Temple's bound by hand for the lowest S level of charges −3, −2, +6 with masses 2, 3, 27

Particles 1, 2 and 3 have charges −3, −2, +6 and masses 2, 3, 27, and move in continuous space. With ħ = 1,
H = p₁²/4 + p₂²/6 + p₃²/54 − 18/r₁ − 12/r₂ + 6/r₁₂,
where r₁ and r₂ are measured from particle 3 and p₃ = −p₁ − p₂.
The S sector has L = 0 and even parity. Its continuum starts at E∞ = −301.65517241…, the 1s energy of the pair (1, 3), whose reduced mass is about 1.862. Enclose its lowest level E₁ with a single exponential, relative to the binding energy B = E∞ − E₁.

Bounds are rounded outwards (lower ones down, upper ones up). Gaps and the final percentages come from the printed numbers.

Removing the recoil. Particle 3's kinetic energy and a share of particle 1's attraction form a hydrogenic problem, so p₃²/54 − 1.24/r₁ ≥ −27 × 1.24²/2. That leaves an atom with a fixed centre:
H ≥ H′ = p₁²/4 + p₂²/6 − 16.76/r₁ − 12/r₂ + 6/r₁₂ − 20.7576

The next level. Removing the positive term 6/r₁₂ lowers the first levels to −517.655… (1s1s), −355.655… (1s2s) and −325.655… (1s3s). On 1s1s and 1s2s, r₁₂ has the matrix D ≈ [0.063044, −0.012238; −0.012238, 0.17353], and by Cauchy–Schwarz 1/r₁₂ is at least the operator that is D⁻¹ on them and 0 elsewhere (Bazley's projection). Adding 6D⁻¹ to their energies gives [−421.162, 6.805; 6.805, −320.599], with eigenvalues −421.62 and −320.14. 1s3s and the higher states stay put, so, rounding down, E₂ ≥ −325.7. With no level in between, (H − E₁)(H + 325.7) ≥ 0, which is Temple's E₁ ≥ ⟨H⟩ − σ²/(−325.7 − ⟨H⟩) for a state with ⟨H⟩ < −325.7 and variance σ².

An uncorrelated function. Take φ = exp(−32r₁ − 28.5r₂), with θᵢ the angle at particle i:
Hφ/φ ≈ −425.380 − 22/(27r₁) − 13/(9r₂) + 6/r₁₂ − (304/9) cos θ₃.
Here ⟨1/r₁⟩ = 32, ⟨1/r₂⟩ = 28.5, ⟨1/r₁₂⟩ ≈ 18.8304 and ⟨cos θ₃⟩ = 0, so ⟨H⟩ ≈ −425.380 − 26.074 − 41.167 + 112.982 = −379.639, which rounds up to −379.63. Also ⟨1/r₁₂²⟩ ≈ 605.559, ⟨1/r₁²⟩ = 2048, ⟨1/(r₁r₁₂)⟩ ≈ 709.617, ⟨1/r₂²⟩ = 1624.5, ⟨1/(r₂r₁₂)⟩ ≈ 656.857, ⟨cos² θ₃⟩ = 1/3 and ⟨cos θ₃/r₁₂⟩ ≈ 3.75598. The covariances of 1/r₁, 1/r₂, 1/r₁₂ and cos θ₃ are
[1024.0, 0, 107.04, 0; 0, 812.25, 120.19, 0; 107.04, 120.19, 250.98, 3.7560; 0, 0, 3.7560, 0.33333].
Weighted by the coefficients in Hφ/φ, the diagonal gives 680 + 1695 + 9035 + 380 and the cross terms −4652, so σ² ≈ 7138. Subtracting 7138/53.93 gives −512 ≤ E₁ ≤ −379.63.

A correlated function. Take φ = exp(−33r₁ − 31r₂ + 3.7r₁₂):
Hφ/φ ≈ −476.084 − 5/(18r₁) − 14/(27r₂) + 35/(12r₁₂) + 61.05 cos θ₁ + (1147/30) cos θ₂ − (341/9) cos θ₃.
Here ⟨1/r₁⟩ ≈ 30.646, ⟨1/r₂⟩ ≈ 28.494, ⟨1/r₁₂⟩ ≈ 17.296, ⟨cos θ₁⟩ ≈ 0.63624, ⟨cos θ₂⟩ ≈ 0.67729 and ⟨cos θ₃⟩ ≈ −0.075938, so ⟨H⟩ ≈ −476.084 − 8.513 − 14.775 + 50.447 + 38.842 + 25.895 + 2.877 = −381.311, which rounds up to −381.3. The covariances of 1/r₁, 1/r₂, 1/r₁₂, cos θ₁, cos θ₂ and cos θ₃ are
[974, −12.6, 106, −4.69, 3.40, 0.560; −12.6, 844, 112, 3.40, −4.39, 0.493; 106, 112, 202, −1.47, −1.56, 3.40; −4.69, 3.40, −1.47, 0.189, −0.0474, −0.151; 3.40, −4.39, −1.56, −0.0474, 0.169, −0.133; 0.560, 0.493, 3.40, −0.151, −0.133, 0.325].
Weighted by the coefficients in Hφ/φ, the diagonal gives 75.2 + 226.9 + 1718.4 + 704.4 + 247.0 + 466.6 and the cross terms −1197.6, so σ² ≈ 2241. Subtracting 2241/55.6 gives −421.7 ≤ E₁ ≤ −381.3.

For scale, a separate calculation with 91 Hylleraas terms gives −384.4520 ≤ E₁ ≤ −384.4499, whose upper end gives B ≈ 82.8. These are several choices of exp(−αr₁ − βr₂ + γr₁₂), some tuned on a coarse grid:
choice | α, β, γ | E₁ ≤ | σ² | E₁ ≥ | gap/B
hydrogenic | 33.5172…, 32.4, 0 | −372.5 | 9340 | −573 | 2.4
tuned for ⟨H⟩ at γ = 0 | 30.5, 26.5, 0 | −380.9 | 8180 | −530 | 1.8
tuned for Temple at γ = 0 | 32, 28.5, 0 | −379.63 | 7138 | −512 | 1.6
tuned for ⟨H⟩ | 32, 28, 2.3 | −382.4 | 3460 | −443.5 | 0.74
tuned for Temple | 33, 31, 3.7 | −381.3 | 2241 | −421.7 | 0.49
exact cusps | 33.5172…, 32.4, 7.2 | −375.7 | 5340 | −482.5 | 1.3

One more term, ψ = (1 + t f) exp(−33r₁ − 31r₂ + 3.7r₁₂), with t chosen for the lower bound:
f | t | E₁ ≤ | σ² | E₁ ≥ | gap/B
r₁₂² | −8.4 | −380.7 | 1930 | −415.8 | 0.42
r₁r₂ cos θ₃ | 34 | −382.7 | 1320 | −405.9 | 0.28
(r₁ − r₂)² | 7.7 | −381.8 | 1966 | −416.9 | 0.42
r₂² | 32 | −382.0 | 2000 | −417.6 | 0.43
The table leaves out f = r₁₂, r₁r₂, r₁, r₂ and (r₁₂ − r₂), each of which removes under 3% of the lower bound's error. For f = r₁r₂ cos θ₃, in Lehmann's form, E₁ ≥ −325.7 + ‖(H + 325.7)ψ‖²/⟨ψ|H + 325.7|ψ⟩ ≈ −325.7 − (5333 − 46.15t + 0.6410t²)/(55.61 + 0.06636t − 0.001417t²), which at t = 34 is at least −405.9.

Measured from −384.4499, that function's upper bound is 2.1% of B higher and its lower bound 26% lower, against 160% without repulsion. Bazley's small matrix itself gives E₁ ≥ −421.7, which is 45% lower.